28 free fermions in a polyomino of 16 squares

· · · A · ·
· B C D E F
G H I J · ·
K L M N O ·
· · P · · ·

A to P are unit squares. Spinless fermions fill the lowest 28 levels λₙ of the continuum −∇² in their union, which has hard walls. Bound each level and the total energy. Is Weyl's two-term formula a bound?

Bounds are rounded outwards (lower ones down, upper ones up). Gaps and percentages come from the printed numbers.

With area 16, the Li–Yau bound on the sum is 2π×28²/16 ≥ 307.8. Cutting the region into rectangles, and freeing each side that isn't entirely wall, lowers every level. A rectangle's levels are π² times the sum of (half-waves/length)² along x and y:

piece | size | hard on | levels/π²
A | 1×1 | left, right, top | 1 + (1/2)² = 5/4; too high: 1 + (3/2)² = 13/4
BCHILM | 2×3 | top | 0 + (1/6)² = 1/36; 0 + (1/2)² = 1/4; (1/2)² + (1/6)² = 5/18; (1/2)² + (1/2)² = 1/2; 0 + (5/6)² = 25/36; (1/2)² + (5/6)² = 17/18; 1 + (1/6)² = 37/36; 1 + (1/2)² = 5/4; 0 + (7/6)² = 49/36; (1/2)² + (7/6)² = 29/18; 1 + (5/6)² = 61/36; 0 + (3/2)² = 9/4; (3/2)² + (1/6)² = 41/18; too high: 1 + (7/6)² = 85/36
DJN | 1×3 | bottom | 0 + (1/6)² = 1/36; 0 + (1/2)² = 1/4; 0 + (5/6)² = 25/36; 1 + (1/6)² = 37/36; 1 + (1/2)² = 5/4; 0 + (7/6)² = 49/36; 1 + (5/6)² = 61/36; 0 + (3/2)² = 9/4; too high: 1 + (7/6)² = 85/36
EF | 2×1 | right, bottom, top | (1/4)² + 1 = 17/16; (3/4)² + 1 = 25/16; too high: (5/4)² + 1 = 41/16
GK | 1×2 | left, bottom, top | (1/2)² + (1/2)² = 1/2; (1/2)² + 1 = 5/4; too high: (1/2)² + (3/2)² = 5/2
O | 1×1 | right, bottom, top | (1/2)² + 1 = 5/4; too high: (3/2)² + 1 = 13/4
P | 1×1 | left, right, bottom | 1 + (1/2)² = 5/4; too high: 1 + (3/2)² = 13/4

Hard partitions raise every level:

piece | size | levels/π²
A, O, P | 1×1 | 1 + 1 = 2; too high: 1 + 2² = 5
BCDHIJLMN | 3×3 | (1/3)² + (1/3)² = 2/9; (1/3)² + (2/3)² = 5/9; (2/3)² + (1/3)² = 5/9; (2/3)² + (2/3)² = 8/9; (1/3)² + 1 = 10/9; 1 + (1/3)² = 10/9; (2/3)² + 1 = 13/9; 1 + (2/3)² = 13/9; (1/3)² + (4/3)² = 17/9; (4/3)² + (1/3)² = 17/9; 1 + 1 = 2; (2/3)² + (4/3)² = 20/9; (4/3)² + (2/3)² = 20/9; 1 + (4/3)² = 25/9; (4/3)² + 1 = 25/9; (1/3)² + (5/3)² = 26/9; (5/3)² + (1/3)² = 26/9; (2/3)² + (5/3)² = 29/9; (5/3)² + (2/3)² = 29/9; too high: (4/3)² + (4/3)² = 32/9
EF | 2×1 | (1/2)² + 1 = 5/4; 1 + 1 = 2; (3/2)² + 1 = 13/4; too high: (1/2)² + 2² = 17/4
GK | 1×2 | 1 + (1/2)² = 5/4; 1 + 1 = 2; 1 + (3/2)² = 13/4; too high: 2² + (1/2)² = 17/4

Crouzeix–Raviart levels μₙ on triangles of diameter at most h give 1/λₙ ≤ 1/μₙ + (0.1893h)² (Liu). This proves λ₃₀ ≥ 31.5, which lets the Lehmann–Goerisch method turn 29 piecewise polynomial Ritz functions into lower bounds. Level by level, there are four lower bounds and two upper ones:

n | ≥ cut | ≥ enclosing 6×5 box | ≥ Liu | ≥ Lehmann | ≤ Ritz | ≤ partitioned
1 | 0.27 | 0.66 | 1.81 | 1.82614 | 1.82615 | 2.20
2 | 0.27 | 1.49 | 3.89 | 3.91764 | 3.91765 | 5.49
3 | 2.46 | 1.85 | 4.82 | 4.86070 | 4.86072 | 5.49
4 | 2.46 | 2.67 | 6.19 | 6.22807 | 6.22809 | 8.78
5 | 2.74 | 2.86 | 7.67 | 7.73565 | 7.73568 | 10.97
6 | 4.93 | 3.82 | 9.01 | 9.09015 | 9.09018 | 10.97
7 | 4.93 | 4.04 | 9.74 | 9.81604 | 9.81607 | 12.34
8 | 6.85 | 4.64 | 11.08 | 11.16272 | 11.16275 | 12.34
9 | 6.85 | 4.78 | 11.66 | 11.73240 | 11.73242 | 14.26
10 | 9.32 | 5.96 | 12.13 | 12.22731 | 12.22734 | 14.26
11 | 10.14 | 6.02 | 12.96 | 13.04375 | 13.04377 | 18.65
12 | 10.14 | 6.59 | 14.30 | 14.41310 | 14.41313 | 18.65
13 | 10.48 | 7.24 | 15.04 | 15.14852 | 15.14855 | 19.74
14 | 12.33 | 7.41 | 15.60 | 15.72159 | 15.72163 | 19.74
15 | 12.33 | 7.93 | 16.58 | 16.70414 | 16.70418 | 19.74
16 | 12.33 | 8.43 | 17.34 | 17.48407 | 17.48410 | 19.74
17 | 12.33 | 8.78 | 18.62 | 18.78424 | 18.78427 | 19.74
18 | 12.33 | 10.14 | 19.60 | 19.73920 | 19.73921 | 19.74
19 | 12.33 | 10.26 | 19.97 | 20.18807 | 20.18816 | 21.94
20 | 13.43 | 10.40 | 20.76 | 20.94740 | 20.94745 | 21.94
21 | 13.43 | 10.70 | 22.82 | 23.06585 | 23.06599 | 27.42
22 | 15.42 | 10.96 | 23.44 | 23.70182 | 23.70201 | 27.42
23 | 15.90 | 11.44 | 23.88 | 24.16163 | 24.16181 | 28.52
24 | 16.72 | 12.33 | 25.58 | 25.90250 | 25.90276 | 28.52
25 | 16.72 | 13.17 | 26.31 | 26.60250 | 26.60301 | 31.81
26 | 22.20 | 13.42 | 27.40 | 27.71893 | 27.71963 | 31.81
27 | 22.20 | 13.82 | 27.98 | 28.36488 | 28.36573 | 32.08
28 | 22.48 | 14.25 | 28.75 | 29.13227 | 29.13369 | 32.08

Below, bracketing sums the cut and partitioned columns, and the finer Liu row and the last row sum theirs. The other rows are separate runs. Rows with a polynomial degree use Lehmann–Goerisch and Ritz, on meshes that are plain or graded towards the re-entrant corners. Liu's totals are compared with the last upper bound.

method | size | total ≥ | total ≤ | gap/upper | time
bracketing | 7 and 6 pieces | 304 | 537 | 43% | –
Liu, h = 0.35 | 720 edges | 403.5 | – | 12% | 0.1 s
Liu, h = 0.088 | 12096 edges | 454.9 | – | 0.99% | 3.3 s
degree 2 | 209 functions | no bound, as Ritz value 29 is 32.24 | 480.4 | – | 20 ms
degree 3 | 505 functions | 451.2 | 460.9 | 2.1% | 70 ms
degree 3, graded | 1219 functions | 456.3 | 460.0 | 0.80% | 0.2 s
degree 5, graded | 5541 functions | 459.4212 | 459.4262 | 0.0011% | 0.8 s

With perimeter 24, Weyl's (16λ − 24√λ)/(4π) = n − 1/2 gives 2.98, 4.28, 5.47, 6.60, 7.70, 8.76, 9.80, 10.8, 11.8, 12.8, 13.8, 14.8, 15.8, 16.7, 17.7, 18.7, 19.6, 20.5, 21.5, 22.4, 23.3, 24.3, 25.2, 26.1, 27.0, 28.0, 28.9, 29.8. It is over 0.6% too high for n = 1, 2, 3, 4, 10, 11, 12, 13, 14, 15, 16, 17, 18, 19, 20, 21, 22, 23, 24, 25, 26, 27 and 28 and over 0.6% too low for n = 6 and 8, so it bounds the levels from neither side. Its total is 475.